A Peierls distortion of the attractive Hubbard model on the zigzag ladder at n = 3/2

Spin-½ electrons move on an infinite one-dimensional lattice with sites A and B in each cell. Each cell's bonds, with the far end's cell offset in brackets, are of two types:
  α (first neighbours): A–B, B–A(1), with t = 1
  β (second neighbours): A–A(1), B–B(1), with t = 0.8
Each site has four bonds.

  H = −Σ_bonds t T_ij + Σ_sites U d_i,

with T_ij = Σ_σ (c†_iσ c_jσ + h.c.), n_i = n_i↑ + n_i↓ and d_i = n_i↑ n_i↓. Here U = −4. There are n = 3/2 electrons per site, or 3 per cell, and e is the ground-state energy per site. A static distortion multiplies t by 1 + u on A–B, and by 1 − u on B–A(1), at an elastic cost Ku² per site, with |u| ≤ 1. For which K does the minimum of Φ = e(u) + Ku² provably lie at u ≠ 0, and where?

Bounds on e, Φ and |u| are rounded outwards (lower ones down, upper ones up), and the limits on K down. Gaps come from the printed numbers.

Lower bounds come from Anderson's argument. In a symmetry-averaged state equivalent terms have equal means, so one cell of H − μ Σ n_i has the same mean as any cluster operator h with the same total coefficient for each type of term. That mean is at least the lowest level of h over all particle numbers. All sites are equivalent. At u ≠ 0 only the symmetries that keep the distortion count, so some types split. The coefficients are optimized on the sites A0 B0 A1 B1, and then on A0 B0 A1 B1 A2 B2 A3 B3, there with T_ij and S_i·S_j allowed on further pairs (S_i the spin at i), in 7 s a point. Sites are named by position, so B1 is site B of cell 1. Upper bounds are from matrix-product states of bond dimension up to 56. The gap between the two is given relative to the energy 0.4154 that the undistorted trial state gains over uncorrelated sites, filled at random so as to minimize just the on-site terms. At u = 0 these have energy −3.0000.

At u = 0, with sites numbered from 1 as listed, the coefficients on four sites, at μ = −0.83, round to
  h = −1.06(T_12 + T_34)/2 − 0.94 T_23 − 1.6(T_13 + T_24)/2 − 3.58(d_1 + d_4)/2 − 4.42(d_2 + d_3)/2 + 0.89(n_1 + n_4)/2 + 0.77(n_2 + n_3)/2.
With 0, 1, 2, … electrons the lowest levels are about 0.00, −1.48, −3.77, −3.75, −4.62, −4.11, −4.706, −4.13, −4.680. The proved minimum gives e ≥ [−4.7065 − 0.83 × 3]/2 ≥ −3.5983. A separate certificate, not shown, has less rounded coefficients, and its own minimum over all particle numbers gives −3.5982.

At u = 0.5, the coefficients on four sites, at μ = −0.84, round to
  h = −1.5(T_12 + T_34)/2 − 0.5 T_23 − 1.6(T_13 + T_24)/2 − 6.8(d_1 + d_4)/2 − 1.2(d_2 + d_3)/2 + 2.08(n_1 + n_4)/2 − 0.4(n_2 + n_3)/2.
The levels are about 0.00, −1.61, −3.63, −3.58, −4.888, −4.73, −4.928, −4.45, −4.64. The proved minimum gives e ≥ [−4.9283 − 0.84 × 3]/2 ≥ −3.7242.

The table's other lower bounds, including all those on 8 sites, come from separate certificates that are not shown. Unless stated otherwise, what follows uses the better lower bound in each row.
u | lower bound, 4 sites | lower bound, 8 sites | upper bound | gap
0 | −3.5982 | −3.4430 | −3.4154 | 6.6%
0.1 | −3.5987 | −3.4505 | – | –
0.2 | −3.6051 | −3.4690 | −3.4431 | 6.2%
0.3 | −3.6186 | −3.5001 | −3.4750 | 6.0%
0.4 | −3.6516 | −3.5415 | −3.5161 | 6.1%
0.5 | −3.7242 | −3.5918 | −3.5647 | 6.5%
0.6 | −3.8040 | −3.6497 | −3.6194 | 7.3%
0.8 | −3.9752 | −3.7823 | −3.7435 | 9.3%
1 | −4.1557 | −3.9304 | – | –

The lattice distorts if some trial state has Φ below the lower bound at u = 0:
  u = 0.2: (−3.4430 + 3.4431)/0.2² proves it for K < 0.002
  u = 0.3: (−3.4430 + 3.4750)/0.3² proves it for K < 0.355
  u = 0.4: (−3.4430 + 3.5161)/0.4² proves it for K < 0.456
  u = 0.5: (−3.4430 + 3.5647)/0.5² proves it for K < 0.486
  u = 0.6: (−3.4430 + 3.6194)/0.6² proves it for K < 0.490
  u = 0.8: (−3.4430 + 3.7435)/0.8² proves it for K < 0.469
So u ≠ 0 for every K < 0.490. The bound from four sites would reach K < 0.227. If the trial energy at u = 0 were exact, the limit would be 0.692.

A symmetry reverses u, and e is concave in u since H is linear in it. So between grid points e lies above the chords of the lower bounds. At K = 0.39 the best trial state has Φ ≤ −3.7435 + 0.39 × 0.8² ≤ −3.4939.
range of u | slope of the chord | Φ is at least | verdict
0 to 0.1 | −0.075 | −3.4467 | excluded
0.1 to 0.2 | −0.185 | −3.4534 | excluded
0.2 to 0.3 | −0.311 | −3.4650 | excluded
0.3 to 0.4 | −0.414 | −3.4791 | excluded
0.4 to 0.5 | −0.503 | −3.4943 | possible
0.5 to 0.6 | −0.579 | −3.5093 | possible
0.6 to 0.8 | −0.663 | −3.5327 | possible
0.8 to 1 | −0.7405 | −3.5415 | possible
Solving for the crossings, and rounding outwards, leaves 0.49 ≤ |u| ≤ 1.

At K = 0.27, u = 0.8 gives Φ ≤ −3.5707, which leaves 0.65 ≤ |u| ≤ 1. At K = 0.8, u = 0 gives Φ ≤ −3.4154, which leaves |u| ≤ 0.4. At K = 2, u = 0 gives Φ ≤ −3.4154, which leaves |u| ≤ 0.15.